Intermediate Hamiltonians for the sech well

In the continuum in three dimensions, H = −∇² + V(r) (ħ = 1, mass ½), with V(r) = −8 sech(r). Bound the lowest level E with ℓ = 0 and with ℓ = 1, by splitting off a solvable Coulomb Hamiltonian H₀ and projecting the rest on N functions. Errors, in brackets, are relative to the binding energy.

Bounds are rounded outwards (lower ones down, upper ones up), and the Sturmians' κ and Z in the safe direction. Errors come from the printed numbers.

Write H = H₀ + W with W > 0. By Cauchy–Schwarz, W ≥ Σ|i⟩(B⁻¹)ᵢⱼ⟨j| for any N functions, where Bᵢⱼ = ⟨i|1/W|j⟩. Bazley takes H₀'s lowest eigenstates, so the levels are bounded below by those of an N×N matrix, but capped at the first level of H₀ that is left out. Ritz's upper bound uses ⟨i|W|j⟩ in place of B⁻¹. Integrals and eigenvalues are enclosed in interval arithmetic, and errors are measured from the middle of a validated node count's interval. The tables give that matrix's lowest eigenvalue, the cap, and the resulting bounds.

For ℓ = 0, −3.3749235 < E < −3.3749234, and the next level is between −0.4197 and −0.4196. The base potential −5.7/r leaves W = 5.7/r − 8 sech(r). H₀'s levels begin −8.1225, −2.030625 and −0.9025, and its first two reduced radial functions are r e^(−57r/20) and (1 − 57r/40)r e^(−57r/40). In the first, ⟨1/W⟩ ≈ 0.501344, whose inverse 1.99464 replaces ⟨W⟩ ≈ 9.36176. For N = 2, with normalized functions, B ≈ [[0.501344, −0.379508], [−0.379508, 1.47701]] and B⁻¹ ≈ [[2.47628, 0.636263], [0.636263, 0.840527]].
N | matrix's lowest | cap | lower | Ritz | lower, next level
1 | −6.128 | −2.030625 | −6.13 (82%) | 1.24 (137%) | −2.04 (386%)
2 | −5.735 | −0.9025 | −5.74 (70%) | −2.43 (28%) | −1.102 (163%)
3 | −5.644 | −3249/6400 | −5.65 (67%) | −2.58 (24%) | −1.101 (162%)
4 | −5.607 | −0.3249 | −5.61 (66%) | −2.63 (22%) | −1.101 (162%)
6 | −5.578 | −0.165765 | −5.58 (65%) | −2.66 (21%) | −1.101 (162%)

The deeper base −25/r, tuned for N = 6, has the levels −625/4, −625/16 and −625/36. In its lowest state, ⟨1/W⟩ ≈ 0.00505598, whose inverse 197.786 replaces ⟨W⟩ ≈ 304.575. For N = 2, with normalized functions, B ≈ [[0.00505598, −0.00204249], [−0.00204249, 0.0225677]] and B⁻¹ ≈ [[205.291, 18.5799], [18.5799, 45.9927]].
N | matrix's lowest | cap | lower | Ritz | lower, next level
1 | 41.54 | −625/16 | −39.1 (1060%) | 149 (4510%) | −39.1 (9220%)
2 | −0.095 | −625/36 | −17.4 (416%) | 2.63 (178%) | −17.4 (4050%)
3 | −3.3282 | −625/64 | −9.77 (189%) | −3.13 (7.3%) | −9.77 (2230%)
4 | −3.4240 | −6.25 | −6.25 (85%) | −3.343 (0.95%) | −6.25 (1390%)
6 | −3.42401 | −625/196 | −3.425 (1.5%) | −3.344 (0.92%) | −3.19 (660%)
The cap sets the lower bound on E at N = 1, 2, 3 and 4.

Bound Coulomb states are not complete, but the Sturmians Sₙ, which are r e^(−κr) times Laguerre polynomials orthonormal in the weight 1/r, are. With a base −Z/r, they make H₀ + κ² diagonal, with entries 2κ(n + 1) − Z for n = 0, 1, …. Projecting W on Sₙ/r then proves E ≥ −κ² if that diagonal plus B⁻¹ is positive, and no omitted entry is negative. Any Z ≥ 5.4 keeps W positive, and Z is taken about as large as the omitted entries allow. The Ritz column uses its own κ, at which −κ² is its result. For N = 1, κ = 1.857 and Z = 7.4 give the entries −3.686 and 0.028, and B⁻¹ ≈ 3.68755 lifts the first to 0.0016. For N = 2, κ = 1.8388 and Z = 11 give the entries −7.3224, −3.6448 and 0.0328. Then B ≈ [[0.1329889, −0.02164829], [−0.02164829, 0.1433311]], and the sum [[0.386559, 1.16434], [1.16434, 3.50791]] has determinant 0.00033.
N | κ | Z | lower | Sturmian Ritz | time
1 | 1.857 | 7.4 | −3.449 (2.2%) | −2.82 (16%) | 0.1 s
2 | 1.8388 | 11 | −3.3812 (0.19%) | −3.316 (1.7%) | 0.3 s
3 | 1.83763 | 14.7 | −3.3769 (0.059%) | −3.3683 (0.20%) | 0.5 s
4 | 1.83722 | 18 | −3.37538 (0.014%) | −3.3697 (0.15%) | 0.7 s
6 | 1.8371008 | 25 | −3.374940 (0.00049%) | −3.374833 (0.0027%) | 1.1 s
From below, two Sturmians beat the best result with six bound states.

For ℓ = 1, −1.229439 < E < −1.229438. With the base −5.7/r, H₀'s levels begin −2.030625, −0.9025 and −3249/6400, and its first two reduced radial functions are r²e^(−57r/40) and (1 − 19r/40)r²e^(−19r/20). In the first, ⟨1/W⟩ ≈ 1.6915965, whose inverse 0.591158 replaces ⟨W⟩ ≈ 0.866301. For N = 2, with normalized functions, B ≈ [[1.691597, 0.2653545], [0.2653545, 1.087373]] and B⁻¹ ≈ [[0.614688, −0.150004], [−0.150004, 0.956253]].
N | matrix's lowest | cap | lower | Ritz
1 | −1.439 | −0.9025 | −1.44 (17%) | −1.164 (5.3%)
2 | −1.431 | −3249/6400 | −1.44 (17%) | −1.164 (5.3%)
3 | −1.428 | −0.3249 | −1.43 (16%) | −1.164 (5.3%)
4 | −1.427 | −0.225625 | −1.43 (16%) | −1.164 (5.3%)
6 | −1.425 | −0.126914 | −1.43 (16%) | −1.164 (5.3%)

The deeper base −17/r, tuned for N = 6, has the levels −289/16, −289/36 and −289/64. In its lowest state, ⟨1/W⟩ ≈ 0.0460029, whose inverse 21.7378 replaces ⟨W⟩ ≈ 29.4146. For N = 2, with normalized functions, B ≈ [[0.04600289, −0.01863097], [−0.01863097, 0.1186243]] and B⁻¹ ≈ [[23.2144, 3.64602], [3.64602, 9.00261]].
N | matrix's lowest | cap | lower | Ritz
1 | 3.675 | −289/36 | −8.03 (553%) | 11.4 (1030%)
2 | −1.1385 | −289/64 | −4.52 (268%) | −1.04 (15%)
3 | −1.23139 | −2.89 | −2.89 (135%) | −1.2253 (0.34%)
4 | −1.23149 | −289/144 | −2.01 (63%) | −1.2260 (0.28%)
6 | −1.23158 | −289/256 | −1.2316 (0.18%) | −1.2269 (0.21%)
The cap sets the lower bound on E at N = 1, 2, 3 and 4.

With Sturmians, the entries are 2κ(n + 2) − Z. For N = 1, κ = 1.146 and Z = 6.8 give the entries −2.216 and 0.076, and B⁻¹ ≈ 2.21901 lifts the first to 0.0030. For N = 2, κ = 1.122 and Z = 8.9 give the entries −4.412, −2.168 and 0.076. Then B ≈ [[0.22253565, 0.033913847], [0.033913847, 0.17428070]], and the sum [[0.218997, −0.901161], [−0.901161, 3.74523]] has determinant 0.0081.
N | κ | Z | lower | Sturmian Ritz | time
1 | 1.146 | 6.8 | −1.314 (6.9%) | −0.90 (27%) | 0.1 s
2 | 1.122 | 8.9 | −1.259 (2.4%) | −1.188 (3.4%) | 0.3 s
3 | 1.1124 | 11.1 | −1.2375 (0.66%) | −1.188 (3.4%) | 0.5 s
4 | 1.10957 | 13.3 | −1.2312 (0.14%) | −1.208 (1.7%) | 0.7 s
6 | 1.10891 | 17 | −1.22969 (0.020%) | −1.2284 (0.084%) | 1.2 s
From below, four Sturmians beat the best result with six bound states.